A particle in a convex pentagon

The vertices are A(0, 0), B(10, 5), C(9, 6), D(1, 8) and E(0, 3). Bound the lowest eigenvalue λ of the continuum −∇² with hard walls.

Bounds are rounded outwards (lower ones down, upper ones up), and mean energies are rounded up. Gaps and errors come from the printed bounds.

Each side has a linear function d that vanishes on it, and a point's distance from it is d/|∇d|.

side | function | length | value at (3, 5) | length/distance
AB | d₁ = 2y − x | 5√5 | 7 | 25/7
BC | d₂ = 15 − x − y | √2 | 7 | 2/7
CD | d₃ = 33 − x − 4y | 2√17 | 10 | 17/5
DE | d₄ = 5x + 3 − y | √26 | 13 | 2
EA | d₅ = x | 3 | 3 | 1

The area is S = 42, the perimeter P = 28.940, and the last column adds up to Q = 10.257. As 7d₁ + 3d₃ + 2d₄ = 105, the inradius is R ≤ 105/(7√5 + 3√17 + 2√26) ≤ 2.748. With j = 2.4048255… the first zero of J₀, the classical inequalities for convex regions give:

name | inequality | bound
Hersch | λ ≥ (π/2R)² | 0.3267
Makai | λ ≥ (πP/4S)² | 0.2928
Faber–Krahn | λ ≥ πj²/S | 0.4325
Pólya–Szegő | λ ≤ j²Q/2S | 0.7062
Pólya | λ ≤ (πP/2S)² | 1.172

Next, |∇ψ|² = (5/9)(∂xψ)² + (1/18)(2∂xψ − 3∂yψ)² + (1/18)(2∂xψ + 3∂yψ)². The longest chords in these directions are (48/5)×(1, 0) (between B and (2/5, 5)), (15/8)×(2, −3) (between D and (19/4, 19/8)) and (33/14)×(2, 3) (between A and (33/7, 99/14)). On a chord t×v, the squared derivative along v costs at least π²/t², so λ ≥ π²(125/20736 + 32/2025 + 98/9801) ≥ 0.3141.

Barta's bound is the infimum of −∇²φ/φ for a positive φ. With φ = d₁ d₃ d₄^0.8 d₅^0.2 that ratio is

4.16/d₄² + 0.16/d₅² + 14/(d₁d₃) + 11.2/(d₁d₄) + 0.4/(d₁d₅) + 1.6/(d₃d₄) + 0.4/(d₃d₅) − 1.6/(d₄d₅).

Exact Bernstein coefficients on 15 triangles show it to be at least 0.367. At (2.9, 4.9), where d = (6.9, 7.2, 10.5, 12.6, 2.9), it is 0.3687. This bound is below Faber–Krahn's.

Crouzeix–Raviart elements prove λ₂ ≥ 1.12, so Temple's bound is mean − variance/(1.12 − mean). The trial states are d₁d₂d₃d₄d₅ times a polynomial. The mean energy and variance below belong to the polynomial that is best for Temple, and Rayleigh's upper bound has its own.

degree | terms | mean | variance | Temple | Rayleigh | gap/Rayleigh | time
0 | 1 | 0.7121 | 0.478 | no bound | 0.7121 | – | 7 ms
1 | 3 | 0.60102 | 0.0785 | 0.4497 | 0.5826 | 23% | 8 ms
2 | 6 | 0.6474 | 0.0697 | 0.4999 | 0.5747 | 13% | 10 ms
4 | 15 | 0.68271 | 0.0647 | 0.5347 | 0.5677 | 5.8% | 20 ms
6 | 28 | 0.6847 | 0.0607 | 0.5452 | 0.5652 | 3.5% | 30 ms
8 | 45 | 0.676357 | 0.055925 | 0.5502 | 0.56415 | 2.5% | 50 ms

Lehmann–Goerisch with 736 quintic finite-element functions gives 0.5631886 ≤ λ ≤ 0.5631887. Measured from the latter, Temple's error at degree 8 is about 14 times Rayleigh's. At E, with 168.7°, ψ grows as r^1.07, but these polynomials as r².